A dilute three-dimensional Bose gas with three repulsive steps

Spinless bosons fill space, with ħ = mass = 1 and a pair potential v(r) that is 9 up to r = 0.2, 4 up to r = 0.3, 1 up to r = 1 and 0 beyond. We bound the ground-state energy per particle, e, in the thermodynamic limit, at the densities n = 0.00001, n = 5×10⁻⁷, n = 2×10⁻¹² and n = 5×10⁻¹⁹.

Bounds on e are rounded outwards (lower ones down, upper ones up), and the gaps between them come from the printed numbers. Each k² is rounded down.

Solve ∇²f = vf outwards, with sinh(κr)/r and cosh(κr)/r, κ = √v: κ = 3 gives f′/f = 0.5861 at r = 0.2, κ = 2 gives f′/f = 0.5221 at r = 0.3 and κ = 1 gives f′/f = 0.3392 at r = 1. Matching 1 − a/r gives the scattering length a = 0.3392/1.3392 = 0.2533. Energies marked * are in units of the dilute limit, 2πna. The mean field would give e* ≤ 1.476.

Dyson's lemma. If −∇²f + vf = k²f has f > 0 and f′ ≥ 0 up to R, then integrating along rays in the other particles' Voronoi cells gives H ≥ k²X/2, where X counts the particles with a neighbour within R. The others form a packing, so their share is at most √2/(nR³) (Hales), and e ≥ k²(1 − share)/2.

From above, take such an f with f′(b) just above 0, scaled to 1 from b on. Its product over pairs has e = (n/2)∫g(v − ½∇²ln f) (Jackson–Feenberg). The bracket is nonnegative, and as f ≤ 1 the pair distribution obeys g ≤ f²/(1 − h)², with h = n∫(1 − f²). So e ≤ e₂/(1 − h)², where e₂ = (n/2)∫(f′² + vf²).

Quantity | n = 0.00001 | n = 5×10⁻⁷ | n = 2×10⁻¹² | n = 5×10⁻¹⁹
na³ | 1.63×10⁻⁷ | 8.13×10⁻⁹ | 3.25×10⁻¹⁴ | 8.13×10⁻²¹
R | 66 | 180 | 12000 | 1.9×10⁶
k² | 0.00000266 | 1.3×10⁻⁷ | 4.39×10⁻¹³ | 1.1×10⁻¹⁹
packed share | 0.492 | 0.485 | 0.409 | 0.412
e* ≥ | 0.0424 | 0.0420 | 0.0407 | 0.0406
b | 20 | 60 | 4000 | 600000
h | 0.00256 | 0.00115 | 0.0000205 | 1.15×10⁻⁷
e₂* | 1.0154 | 1.0051 | 1.0001 | 1.0000
e* ≤ | 1.0207 | 1.0075 | 1.0002 | 1.0001

Cells (Lieb–Yngvason). In Neumann cells of side ℓ, keep a share η of the kinetic energy, with gap Δ = ηπ²/(2ℓ²), and turn the rest into UX, with U = (1 − η)k²/2. In the constant state |0⟩ of p particles, let q be the chance that a pair is within R, and q₀ ≤ 1 its value without walls. Then ⟨X⟩ ≥ x = p(q/q₀)(1 − (1 − q₀)^(p−1)), and counting pairs gives ⟨X²⟩/⟨X⟩ ≤ w = min(p, p(p − 1)q[2 + (p − 2)(4q₀ + (p − 3)q)]/x). Since X ≥ X|0⟩⟨0|X/⟨X⟩, the cell's energy Eₚ is at least the smaller root of E² − (Δ + Uw)E + ΔUx, and E₁ = 0. If Eₚ ≥ μp − c up to a p at which Eₚ ≥ μp, superadditivity extends that to all p, and e ≥ μ − c/(nℓ³). The tables show a few p, and their x, w and Eₚ* use unrounded inputs.

n = 0.00001: ℓ = 73, R = 21, k² = 0.0000838 and η = 0.35 give Δ* = 20.4, U* = 1.71 and q = 0.07050. Take μ* = 0.4901.
p | 2 | 3 | 9 | 15
x | 0.1410 | 0.4019 | 3.617 | 8.169
w | 2.000 | 2.525 | 9.000 | 15.00
Eₚ* | 0.2084 | 0.5811 | 3.964 | 7.361
Eₚ* − μ*p | −0.7718 | −0.8892 | −0.4469 | 0.0095
The worst of all p ≤ 15 is p = 3, so e* ≥ 0.4901 − 0.8892/3.89017, which certifies 0.261.

n = 5×10⁻⁷: ℓ = 200, R = 49, k² = 0.00000651 and η = 0.21 give Δ* = 32.6, U* = 3.23 and q = 0.04600. Take μ* = 0.6459.
p | 2 | 4 | 11 | 18
x | 0.09200 | 0.5187 | 3.865 | 8.880
w | 2.000 | 2.751 | 9.858 | 18.00
Eₚ* | 0.2496 | 1.361 | 7.093 | 11.84
Eₚ* − μ*p | −1.0422 | −1.2226 | −0.0119 | 0.2138
The worst of all p ≤ 18 is p = 4, so e* ≥ 0.6459 − 1.2226/4, which certifies 0.340.

n = 2×10⁻¹²: ℓ = 23000, R = 2100, k² = 8.2×10⁻¹¹ and η = 0.097 give Δ* = 284, U* = 11.6 and q = 0.002871. Take μ* = 1.363.
p | 2 | 12 | 25 | 52 | 79
x | 0.005742 | 0.3730 | 1.661 | 7.037 | 15.68
w | 2.000 | 2.424 | 3.885 | 10.46 | 22.31
Eₚ* | 0.06174 | 3.998 | 17.61 | 69.06 | 123.3
Eₚ* − μ*p | −2.66426 | −12.358 | −16.465 | −1.816 | 15.623
The worst of all p ≤ 79 is p = 25, so e* ≥ 1.363 − 16.465/24.334, which certifies 0.686.

n = 5×10⁻¹⁹: ℓ = 6.6×10⁶, R = 220000, k² = 7.13×10⁻¹⁷ and η = 0.026 give Δ* = 3700, U* = 43.6 and q = 0.0001494. Take μ* = 1.784.
p | 2 | 72 | 144 | 365 | 586
x | 0.0002988 | 0.7595 | 3.043 | 19.30 | 48.96
w | 2.000 | 2.780 | 5.135 | 22.48 | 55.67
Eₚ* | 0.01274 | 32.36 | 129.4 | 803.6 | 1845
Eₚ* − μ*p | −3.55526 | −96.088 | −127.496 | 152.44 | 799.576
The worst of all p ≤ 586 is p = 144, so e* ≥ 1.784 − 127.496/143.748, which certifies 0.897.

Result | n = 0.00001 | n = 5×10⁻⁷ | n = 2×10⁻¹² | n = 5×10⁻¹⁹
e* ≥, cells reoptimized for Temple's Ux(Δ − Uw)/(Δ − Ux) | 0.235 | 0.309 | 0.679 | 0.896
best gap/upper bound | 74% | 66% | 31% | 10%